The lowest energy per electron in the attractive Hubbard model on the ladder with unequal legs

Spin-½ electrons move on an infinite one-dimensional lattice with sites A and B in each cell. Each cell's bonds, with the far end's cell offset in brackets, are of three types:
  α (one leg): A–A(1), with t = 1
  β (the other leg): B–B(1), with t = 0.8
  γ (rungs): A–B, with t = 1
Each site has three bonds.

  H = −Σ_bonds t T_ij + Σ_sites U d_i,

with T_ij = Σ_σ (c†_iσ c_jσ + h.c.), n_i = n_i↑ + n_i↓ and d_i = n_i↑ n_i↓. Here U = −1. What is the least x = x_c for which H + xN ≥ 0 at every electron number N? Then −x_c is the infimum of the energy per electron.

Bounds are rounded outwards (lower ones down, upper ones up), and Lanczos's values of Δ up. Percentages come from the printed bounds.

A lower bound on x_c. A pair of energy Δ shows that x_c ≥ −Δ/2. At wave number k the one-electron levels solve ε² + (3.6 cos k)ε + 0.6 + 1.6 cos 2k = 0. Apply 3 c†_A↑ c†_A↓ + 2 c†_B↑ c†_B↓, summed over the cells R with phase exp(ikR) at k = 0, to the empty lattice. Lanczos's recursion from this state has the diagonal elements −1, 0, −637/260854, ≈0.015883, ≈−0.033689 and squared couplings 10.96, ≈11.717, ≈6.8764, ≈7.7283. Numbers marked ≈ are rounded from exact fractions, which the later steps use. Two vectors give Δ = −0.5 − √(0.25 + 10.96) ≤ −3.8481, and further ones −5.0394, −5.3709 and −5.5006.
A larger basis has every configuration, up to translation, that H reaches in a few steps from a pair within one site. With 96 of them, the lowest Δ is about −5.677 at k = 0, −5.553 at π/6, −5.193 at π/3, −4.623 at π/2, −3.893 at 2π/3, −3.091 at 5π/6 and −2.574 at π. At k = 0 the proved bounds are:
steps | configurations | x_c is at least
1 | 8 | 1.9288
2 | 16 | 2.5240
3 | 24 | 2.7024
4 | 32 | 2.7694
6 | 48 | 2.8159
9 | 72 | 2.8337
12 | 96 | 2.8384
One electron at k = 0 has energy at most −2.8198, so x_c ≥ 2.8198, which is no better.

An upper bound. Spread the terms of one cell of H + xN over equivalent places in a cluster operator h, or in several (I, II, …). The whole is then a positive sum of symmetric copies of these, so if the empty state is lowest in each, it is an exact ground state. The table has the least x for which this was proved, with each type of term's total shared equally and with the shares optimized. In equal sharing, each of several clusters counts once for every symmetric copy that it has per cell. Sites are named by position, so B1 is site B of cell 1.
row | sites | bonds | equal weights | optimized | excess over 2.8384 | seconds
(a) | A0 B0; A0 A1; B0 B1 | 1γ; 1α; 1β | 3.261 | 3.069 | 8.1% | <0.1
(b) | A0 B0 A1; A0 B0 B1 | 1α 1γ; 1β 1γ | 3.577 | 3.000 | 5.7% | 0.1
(c) | A0 B0 A1 B1 | 1α 1β 2γ | 2.967 | 2.967 | 4.5% | <0.1
(d) | A0 B0 A1 B1 A2 | 2α 1β 2γ | 3.122 | 2.934 | 3.4% | 0.1
(e) | A0 B0 A1 B1 A2 B2 | 2α 2β 3γ | 3.044 | 2.920 | 2.9% | 0.2
(f) | A0 B0 A1 B1 A2 B2 A3 | 3α 2β 3γ | 3.149 | 2.905 | 2.3% | 1

Row (a), with sites numbered from 1 as listed, has bonds γ 12 in I, α 12 in II and β 12 in III. At x = 3.07, take
  h on I = −T_12 + 0.248 d_1 − 0.921 d_2 + 0.733 n_1 + 1.449 n_2.
  h on II = −T_12 − 1.248(d_1 + d_2)/2 + 2.337(n_1 + n_2)/2.
  h on III = −0.8 T_12 − 0.079(d_1 + d_2)/2 + 1.621(n_1 + n_2)/2.
With 1, 2, … electrons the lowest levels are all positive: about 0.03, 0.002, 1.91, 3.69 on I; 0.17, 0.0008, 1.88, 3.43 on II; 0.01, 0.001, 1.59, 3.16 on III. So x_c ≤ 3.07. The table's 3.069 has a separate certificate, not shown, with less rounded coefficients.

Row (b) has bonds α 13, γ 12 in I and β 23, γ 12 in II. At x = 3.01, take
  h on I = −T_13 − 0.835 T_12 − 0.896 d_1 − 0.197 d_3 − 0.396 d_2 + 1.936 n_1 + 0.991 n_3 + 1.056 n_2.
  h on II = −0.8 T_23 − 0.165 T_12 + 0.093 d_1 − 0.357 d_2 − 0.247 d_3 + 0.083 n_1 + 1.095 n_2 + 0.859 n_3.
The levels are all positive: about 0.09, 0.007, 0.95, 1.71, 4.27, 6.48 on I; 0.004, 0.008, 0.20, 0.42, 2.07, 3.56 on II. So x_c ≤ 3.01. The table's 3.000 has a separate certificate.

Row (c) has bonds α 13, β 24, γ 12 34. At x = 2.97, take
  h = −T_13 − 0.8 T_24 − (T_12 + T_34)/2 − (d_1 + d_3)/2 − (d_2 + d_4)/2 + 2.97(n_1 + n_3)/2 + 2.97(n_2 + n_4)/2.
The levels are all positive: about 0.08, 0.004, 0.98, 1.80, 3.45, 4.94, 7.49, 9.88. So x_c ≤ 2.97. The table's 2.967 has a separate certificate.

Row (d) has bonds α 13 35, β 24, γ 12 34. At x = 2.94, take
  h = −0.651 T_13 − 0.349 T_35 − 0.8 T_24 − 0.298 T_12 − 0.702 T_34 − 0.309 d_1 − 0.669 d_3 − 0.022 d_5 − 0.366 d_2 − 0.634 d_4 + 0.93 n_1 + 1.694 n_3 + 0.316 n_5 + 1.196 n_2 + 1.744 n_4.
The levels are all positive: about 0.04, 0.005, 0.34, 0.65, 1.53, 2.27, 3.74, 5.05, 7.51, 9.76. So x_c ≤ 2.94. The table's 2.934 has a separate certificate.

Row (f) is best, and equal weights reach only 2.967. Result: 2.8384 ≤ x_c ≤ 2.905. So no larger complex can lie more than 0.0666 per electron below the best of the trial states. The upper bound comes from row (f), by a separate certificate that is not shown.